Weighted clusters for the spin-1/2 J–Q model on a 1/9-depleted body-centred cubic lattice, J = (0.3, 1, 1), Q = 5

Spins 1/2 sit on an infinite body-centred cubic lattice with 1/9 of its sites removed. Its 3D cell has eight sites (A1 to A4, B1 to B4), and B4(1,0,0) is B4 shifted by (1,0,0) cells. Each cell's 28 bonds form three symmetry classes:
class 1, J₁ = 0.3: B1–B4, B1–B4(1,0,0), B2–B3, B2–B3(−1,0,0) (making chains)
class 2, J₂ = 1: A1–A2, A1–A2(1,0,0), A1–A4, A1–A4(1,0,0), A2–A3, A2–A3(−1,0,0), A3–A4, A3–A4(1,0,0) (making one-dimensional strands)
class 3, J₃ = 1: A1–B1, A1–B1(1,0,0), A1–B2, A1–B2(1,0,0), A2–B1(0,0,1), A2–B1(−1,0,1), A2–B3, A2–B3(−1,0,0), A3–B3(0,1,0), A3–B3(1,1,0), A3–B4(0,0,1), A3–B4(1,0,1), A4–B2(0,1,0), A4–B2(1,1,0), A4–B4, A4–B4(1,0,0) (making one-dimensional strands)
H = Σ J Sᵢ·Sⱼ − Q Σ R counts each bond once, with Q = 5 and ħ = 1. Each cell has a term R on the rings A1–A2–A3–A2(1,0,0), A1–A2(1,0,0)–A1(1,0,0)–A4(1,0,0), A1–A4–A3–A4(1,0,0) and A2–A3(−1,0,0)–A4–A3. On a ring 1–2–3–4, R = Π₁₂Π₃₄ + Π₁₄Π₂₃, with the singlet projector Πᵢⱼ = 1/4 − Sᵢ·Sⱼ. Bound the ground-state energy per site, e.

Bounds are rounded outwards (lower ones down, upper ones up). Unless stated otherwise, gaps and percentages come from the printed numbers.

Let c₁, c₂, c₃ be the means of ⟨S·S⟩ over each class and r that of ⟨R⟩ over the rings. Then e = 0.15 c₁ + c₂ + 2c₃ − 2.5 r. One bond has S·S = −3/4, 1/4 at total spin 0, 1, with levels −0.225, 0.075 in class 1; −0.75, 0.25 in classes 2 and 3. R lies between 0 and 3/2. Term by term, e ≥ −(1/2) × 0.225 − 3 × 0.75 − (1/2) × 7.5 = −6.1125.

Any state bounds e from above. These repeat a unit along the given cell vectors, perhaps with commuting or disjoint gates on top, so that interval arithmetic can evaluate them on the infinite lattice.
optimized unit | repeated by | e ≤
16 unentangled spins | (1,1,−1) (1,0,0) (0,1,1) | −2.0375 + 10⁻⁶
one 16-site, one 6-site and one 2-site cluster | (2,1,0) (1,0,1) (1,−1,0) | −2.3853
one 16-site, one 6-site and one 2-site cluster joined by three 4-site and one 3-site gate | (2,0,−1) (1,0,1) (0,1,0) | −2.4866

For Anderson's cluster bound, spread one cell's total couplings, 1.2 for c₁, 8 for c₂, 16 for c₃ and −20 for r, over the matching terms in a cluster, to make an operator W. Averaged over its symmetry copies, ⟨W⟩ = 8e in the ground state, so e ≥ λ/8 for its lowest eigenvalue λ. The weights can be tuned, and other terms added with weights that cancel over equivalent places, since neither changes that average. These are five of 38 clusters tried with tuned weights, each the best trade-off of bound and simplicity in its size range, except IV, picked as a weaker contrast:
I, a square with four of its 16 neighbours: A1, A2, B3, B2, A1(−1,0,0), A2(1,0,0), A3, A4
II, a square with six of its 16 neighbours: A1, A2, B3, B2, A1(−1,0,0), A2(1,0,0), A3, A4, A3(−1,0,0), A4(1,0,0)
III, a square with nine of its 18 neighbours: A1, A2, B3, A2(1,0,0), A3, B2, B2(1,0,0), A1(1,0,0), A1(−1,0,0), A4, A4(1,0,0), B1, B1(1,0,0)
IV, B1 with its six neighbours and six further sites: B1, B4, B4(1,0,0), A4, A3(0,0,−1), B1(1,0,0), B1(−1,0,0), A1, A1(−1,0,0), A2(0,0,−1), A2(1,0,−1), A2, A1(0,0,−1)
V, A1 with its eight neighbours and seven further sites: A1, A2, A4, A2(1,0,0), A4(1,0,0), A3, A1(1,0,0), A1(−1,0,0), B3, B4(1,0,0), A3(1,0,0), A3(−1,0,0), B1, B2, B1(1,0,0), B2(1,0,0)

The table has certified lower bounds on e, with the number of free weights in brackets. The gap is from a row's best bound to the best trial state's energy, relative to 2.1741, that state's depth below the infinite-temperature energy −0.3125.
cluster | sites | bonds by class | equal weights | tuned weights | added pair terms | added four-site terms | gap | seconds
I | 8 | 1+8+4 | −4.0133 | −3.4776 (5) | none free | −3.4540 (16) | 44% | 0.2
II | 10 | 1+12+4 | −3.3840 | −3.1632 (8) | −3.1608 (14) | −3.1473 (123) | 30% | 1
III | 13 | 2+12+10 | −3.2076 | −2.9656 (11) | −2.9182 (27) | not run | 20% | 4
IV | 13 | 4+8+12 | −4.4014 | −4.3955 (4) | −4.3937 (8) | not run | 88% | 0.7
V | 16 | 4+16+12 | −3.0780 | −2.9213 (7) | −2.8997 (21) | not run | 19% | 31
On V, tuned weights close 26% of the gap from −3.0780 and added pair terms 3.7%. The 10 sites of II beat the 13 of IV by 1.2464.

Number the sites of V from 1 to 16. Each row's terms share its weight evenly.
for | terms | equal weight | mean in a ground state of that W | tuned weight
c₁ | 9–14, 9–16, 10–13, 10–15 | 1.2 | −0.387 | 1.2
c₂ | 1–2, 1–3, 1–4, 1–5 | 2 | −0.318 | 23.7
c₂ | 2–6, 3–6, 4–6, 5–6 | 2 | −0.336 | −6.9
c₂ | 2–8, 3–8, 4–7, 5–7 | 2 | −0.290 | −10.2
c₂ | 2–12, 3–12, 4–11, 5–11 | 2 | −0.382 | 1.4
c₃ | 1–13, 1–14, 1–15, 1–16 | 16/3 | −0.203 | 17.6
c₃ | 2–9, 3–10, 4–9, 5–10 | 16/3 | −0.219 | 0.4
c₃ | 7–15, 7–16, 8–13, 8–14 | 16/3 | −0.393 | −2
r | 1–4–7–5, 8–2–1–3 | −20/3 | 0.771 | −10.2
r | 1–2–6–4, 1–3–6–5 | −20/3 | 0.853 | −7.1
r | 2–12–3–6, 4–6–5–11 | −20/3 | 0.950 | −2.7
Equal weights let r be 0.771 on 1–4–7–5 but 0.950 on the equivalent 2–12–3–6. Tuning gives these two terms the weights −5.1 and −1.4, and both means become 0.851 in a mixture of the tuned W's lowest states. For total Sᶻ = 0, 1, 2, 3, 4, W's lowest levels are −23.3704, −23.3621, −23.1631, −22.7691, −22.2081, and no other sector goes below the least of them. With these rounded weights, interval Cholesky factorization proves W ≥ −23.3705, so e ≥ −2.9214. The table's −2.9213 comes from a separate certificate, with the weights tuned to seven decimals.

That optimum still tells apart operators that the lattice makes equivalent. Added terms equalize the sets (a), (b) and (c) in turn, each the best of up to four tried, using five of the 14 further free weights.
set | added terms | mean just before its turn | weight
(a) | S·S on 2–10, 3–9, 4–10, 5–9 | −0.192 | 1.54
(a) | S·S on 6–13, 6–14, 6–15, 6–16 | −0.192 | 0.35
(a) | S·S on 11–15, 11–16, 12–13, 12–14 | −0.269 | −1.89
(b) | S·S on 1–6 | 0.227 | −12.97
(b) | S·S on 2–3, 4–5 | 0.239 | 10.94
(b) | S·S on 7–11, 8–12 | 0.236 | 2.03
(c) | S·S on 1–9, 1–10 | 0.184 | 2.68
(c) | S·S on 2–14, 3–13, 4–16, 5–15 | 0.179 | −2.68
The eleven earlier weights are now 1.2, 22.05, −1.4, −10.83, −1.82, 16.34, 1.32, −1.66, −11.64, −2.76, −5.6. With this rounding, W ≥ −23.2067, so e ≥ −2.9009, a gain of 0.0205. With unrounded weights, the three steps bring 45%, 51% and 4% of the gain. The table's −2.8997 comes from a separate certificate, with all 21 free weights tuned to seven decimals.

The best lower bound is the table's entry for V with added pair terms, whose certificate isn't printed. So −2.8997 ≤ e ≤ −2.4866, which is 0.4491 to 0.8622 below the unentangled state's −2.0375. Diagonalizing 16 sites with periods (2,0,0) (1,0,−1) (0,1,0) gives an uncertified −2.8068.
uncertified mean | optimum of cluster V | best trial state | difference × coefficient in e
c₁ | −0.4067 | −0.4235 | −0.0025
c₂ | −0.3373 | −0.3198 | 0.0175
c₃ | −0.2029 | −0.0140 | 0.3778
r | 0.8383 | 0.8302 | 0.0203
The last column adds up to 0.4131, which is cluster V's gap.

Retuning cluster III, without added terms, at other values of Q gives these bounds, beside its uncertified means:
Q | e ≥ | c₁ | c₂ | c₃ | r
2 | −1.7007 | −0.41 | −0.34 | −0.26 | 0.79
3 | −2.1076 | −0.43 | −0.34 | −0.22 | 0.83
4 | −2.5315 | −0.44 | −0.35 | −0.20 | 0.86
6 | −3.4063 | −0.45 | −0.35 | −0.17 | 0.89
7 | −3.8516 | −0.46 | −0.35 | −0.15 | 0.89
9 | −4.7510 | −0.46 | −0.35 | −0.13 | 0.90
Used as a trial state at another Q, the original ground state has energy e + (−0.5 r)(Q − 5), which can't be below that row's bound. Since e ≤ −2.4866, Q = 9 gives r ≤ (−4.7510 + 2.4866)/(−2) ≤ 1.133 and Q = 2 gives r ≥ (−1.7007 + 2.4866)/1.5 ≥ 0.523.